Second-order bounds on the occupation of π₅ in the triaminocyclopropenyl cation

The triaminocyclopropenyl cation, C₃H₆N₃⁺, is the planar ring C(NH₂)–C(NH₂)–C(NH₂), numbered 1 to 3 in that order, with N4 on C1, N5 on C2 and N6 on C3. The ring atoms lie on a circle in the yz plane, with z pointing from its centre to C1 and numbers increasing from +z towards +y, and outside bonds are radial (120° angles within substituents). Its bonds, and their symmetric copies, are C1–C2 = 1.39, C1–N4 = 1.33 and N–H = 1.01 Å. Ĥ is the Coulomb Hamiltonian of 8 π electrons (36 more are frozen) in 6 orbitals: π₁² π₂² π₃² π₄² of Hartree–Fock (RHF) in cc-pVDZ, and the 2 virtual π combinations closest to the STO-3G space. Its rounded integrals define a finite-basis problem, not the continuum one. Energies are in Eh, with totals counted from E(RHF) = −280.214 Eh. The Fock levels are π₁ −0.786, π₂ −0.662, π₃ −0.662, π₄ −0.499, π₅ 0.117 and π₆ 0.117. Percentages are uncertified weights of vectors in excitations i → a of the RHF determinant (only the largest are listed).

ψ is the lowest of 57 ¹A₁ states (in C₂v), and A is the occupation of π₅, the number of electrons in that orbital. Operators are projected on these states. Enclose ⟨A⟩ in ψ with a width quadratic in the error of the trial states φ: Ritz vectors in the Hartree–Fock determinant's Krylov spaces. A sharp floor under the second level may be used. Bounds are rounded outwards. Widths are taken from the printed bounds; other table entries, intermediate steps and diagnostics use unrounded values.

As exceptions, shares of the width and ratios quoted in the text come from the printed numbers. The bound s on the sine of φ's angle to ψ is rounded up.

The one-electron matrix of A has the rounded eigenvalues 0 (×5), 1. Filling the unrounded ones from either end with 4 pairs gives A₋ = 0 ≤ A ≤ A₊ = 2. The second ¹A₁ level (86% π₄ → π₆), rounded down, is β = 0.336. A verified Cholesky factorization of Ĥ − β plus a rank-one term proves that only ψ lies below it (this step needs the whole matrix, and is not timed below). Let E and a be the means in φ, r = (Ĥ − E)φ, σ = ‖r‖ and f = (A − a)φ. By Temple and Eckart, the sine of φ's angle to ψ is at most s = σ/√(σ² + (β − E)²).

For x ⊥ φ, subtracting [Ĥ, |x⟩⟨φ| − |φ⟩⟨x|] from A leaves ⟨A⟩ unchanged since ψ is an eigenstate (the hypervirial theorem). In φ, the mean becomes a′ = a − 2⟨r, x⟩ and the spread ρ = ‖f − Kx‖, where K is Ĥ − E projected off φ. Splitting ψ along and across φ then puts ⟨A⟩ between a′ ∓ 2sρ + s²(A∓ − a′ ∓ 2σ‖x‖), and solving Kx ≈ f removes the term linear in s.

Krylov 4 has E = −0.0266 and σ = 0.008532, so s = 0.008532/√(0.008532² + 0.3626²) ≈ 0.0236. It has a = 0.02513, ‖f‖ = 0.2163 and ⟨r, f⟩ = 7.30×10⁻⁵. On f, K has mean 1.0344 and root mean square 1.0683, so the best multiple is x = (1.0344/1.0683²) f = 0.906 f, with ρ = 0.2163×√(1 − (1.0344/1.0683)²) ≈ 0.054. With x minimizing ρ among m vectors f, Kf, …:
m | ms | ρ | ‖x‖ | a′ | 2sρ | lower | upper
0 | – | 0.216 | 0 | 0.02513 | 0.0102 | 0.014 | 0.037
1 | 0.8 | 0.0540 | 0.196 | 0.02500 | 0.00254 | 0.0224 | 0.0287
2 | 2 | 0.0212 | 0.223 | 0.02512 | 0.000999 | 0.0241 | 0.0273
4 | 4 | 0.00664 | 0.234 | 0.02524 | 0.000312 | 0.0249 | 0.0267
8 | 6 | 0.000321 | 0.237 | 0.02526 | 1.51×10⁻⁵ | 0.0252 | 0.0264
16 | 8 | 1.77×10⁻⁷ | 0.237 | 0.02525 | 8.32×10⁻⁹ | 0.0252 | 0.0264

At m = 8 the bounds are 0.02526 − 1.51×10⁻⁵ − 0.000553×(0.025 + 0.0041) and 0.02526 + 1.51×10⁻⁵ + 0.000553×(1.975 + 0.0041). The two terms in ρ are then 2.5% of the width, against 89% at m = 0. The last x is 43% π₄² → π₅², 24% π₁ π₄ → π₅² and 8.0% π₁² → π₅², and its largest contributions to a′ − a are −0.00036 (π₁ π₄ → π₅²), 0.00031 (π₄² → π₅²) and 0.00025 (π₂ → π₅).

Diagonalization gives 0.025316, from which these errors are counted. Each row uses the first m within 15% of its best width, and the last column divides its width by 0.0253, the distance from RHF's 0 to the uncertified true 0.0253 (A₋ or A₊ marks a bound no better than that):
φ | dimension | σ | s | error of a | of the last a′ | width at m = 0 | m used | lower | upper | relative width
RHF | 1 | 0.171 | 0.454 | −0.025 | −0.025 | 0.42 | 0 | A₋ | 0.42 | 17
Krylov 2 | 2 | 0.0433 | 0.120 | −0.0042 | −0.0015 | 0.10 | 4 | 0.021 | 0.054 | 1.3
Krylov 4 | 4 | 0.00853 | 0.0236 | −0.00018 | −6.3×10⁻⁵ | 0.023 | 8 | 0.0252 | 0.0264 | 0.047
Krylov 6 | 6 | 0.00197 | 0.00542 | 1.5×10⁻⁶ | −2.0×10⁻⁶ | 0.0049 | 8 | 0.025309 | 0.025376 | 0.0026

For RHF the commutator gains less than 15%. From Krylov 2 to Krylov 6, s falls 22-fold, the plain width 20-fold and the corrected one 490-fold. The largest changes of occupation from RHF are π₁ −0.016, π₂ −0.007, π₄ −0.022, π₅ +0.025 and π₆ +0.025 (uncertified).